12 + 2 unequal charges on the sphere S² with the Gaussian core exp(−3r²)

14 classical particles lie on the unit sphere in ℝ³: 12 of kind A with charge q = 1 and 2 of kind B with charge q = 2. A pair at chord distance r has the energy qq′ times exp(−3r²). Enclose the lowest total energy E₀.

Bounds are rounded outwards (lower ones down, upper ones up). Unless stated otherwise, gaps come from the printed bounds.

With t = x·y = 1 − r²/2, two unit charges have f(t) = exp(6t − 6). The zonal polynomials of S² are P₁ = t, P₂ = (3t² − 1)/2, P₃ = (5t³ − 3t)/2, P₄ = (35t⁴ − 30t² + 3)/8, … By the addition theorem, Σ_ij z_i z_j P_k(t_ij) ≥ 0 for any weights z.

First take z = q. Then any h = Σ c_k P_k ≤ f with c₁, c₂, … ≥ 0 gives E₀ ≥ [256c₀ − 20h(1)]/2, as Σq = 16 and Σq² = 20. That is the Delsarte–Yudin problem for M = 64/5 ≈ 12.8 equal particles. If their low multipoles vanished, a particle's partners would have Σ t^j = M⟨t^j⟩ − 1, with the uniform average ⟨t^j⟩, that is −1, 3.2667, −1, 1.56, −1, 0.8286, … The best h of degree m touches f at the nodes t of their Gauss or Radau rule, with weights w, and proves 10 Σ w f. The table uses the unrounded t and w.
m | t (w) | f(t) | lower bound
1 | −0.085 (11.8) | 0.001491 | 0.17
2 | −1 (2.87), 0.210 (8.93) | 6.144×10⁻⁶, 0.008732 | 0.77
3 | −0.634 (5.57), 0.406 (6.23) | 5.532×10⁻⁵, 0.02840 | 1.771
4 | −1 (1.13), −0.424 (5.48), 0.471 (5.2) | 6.144×10⁻⁶, 0.0001944, 0.04193 | 2.189
5 | −0.911 (1.75), −0.360 (5.05), 0.482 (5) | 1.047×10⁻⁵, 0.0002862, 0.04457 | 2.245

A single h touches f at the same t for all pairs, whatever their charges. Instead give pairs of the kinds a and b their own h_ab = c_ab + Σ G_k[a, b] P_k ≤ f. If the matrices G_k are positive semidefinite, each multipole term T_k = ½ Σ_ij q_i q_j G_k[a_i, a_j] P_k(t_ij) is nonnegative, and E is a constant plus Σ_pairs qq′(f − h_ab) + Σ T_k. A certificate of degree 4, checked in interval arithmetic, is
h_AA = 0.05188 + 0.1323 P₁ + 0.1386 P₂ + 0.0938 P₃ + 0.0356 P₄
h_AB = 0.04156 + 0.0997 P₁ + 0.0994 P₂ + 0.0596 P₃ + 0.0183 P₄
h_BB = 0.03225 + 0.0752 P₁ + 0.0713 P₂ + 0.0379 P₃ + 0.0095 P₄
The G_k pass an exact positivity test, with determinants 8.9×10⁻⁶, 1.8×10⁻⁶, 2.9×10⁻⁶, 3.3×10⁻⁶. The constant is qq′c_ab for each pair, less ½q² Σ_k G_k[a, a] for each particle:
E₀ ≥ 66 × 0.05188 + 48 × 0.04156 + 4 × 0.03225 − 6 × 0.4003 − 4 × 0.1939 = 2.37056.

Semidefinite programs give the best certificates. The middle columns are the dual optimum's nearest shell with at least 0.05 partners, as t (partners), and are uncertified.
degree | A around A | A around B | B around B | lower bound | seconds
1 | −0.061 (11) | −0.107 (12) | −0.153 (1) | 0.17 | 0.05
2 | 0.243 (8.38) | 0.178 (8.76) | 0.112 (1) | 0.80 | 0.07
4 | 0.534 (4.69) | 0.408 (5.12) | 0.307 (0.9) | 2.373 | 0.1
5 | 0.562 (4.18) | 0.419 (5.01) | 0.315 (0.92) | 2.5077 | 0.1
6 | 0.559 (4.06) | 0.43 (5.73) | 0.339 (0.14) | 2.5116 | 0.2
10 | 0.563 (3.98) | 0.426 (5.92) | −1 (0.96) | 2.51710 | 0.3
18 | 0.563 (3.98) | 0.426 (5.91) | −1 (0.96) | 2.51724 | 0.7

The best of 800 numerical descents (point group D6d) has its nearest pairs in these ranges (up to four in a row).
pairs | t (partners) | energy of all such pairs
A around A | 0.59 to 0.54 (4), −0.18 to −0.23 (4), −0.65 (1), −0.89 (2) | 1.775532
A around B | 0.42 (6), −0.42 (6) | 0.746165
B around B | −1 (1) | 0.000025
So 2.51724 ≤ E₀ ≤ 2.52173. Relative to the upper bound, the gap is 11% with a single h of degree 5, and with matrices 93% at degree 1, 68% at 2, 5.9% at 4, 0.56% at 5, 0.40% at 6, 0.18% at 10 and 0.18% at 18.

From unrounded values, the last gap comes from f − h on AA pairs (89%), T₂ (6%), T₄ (3%) and other terms, each no larger (2% in all). In the degree-18 certificate, the top eigenvectors of G₁, G₂, …, times the charges, weight a B 1.48, 1.38, 1.22, 0.94, 0.42, −1.86 times as much as an A, against the charge ratio 2.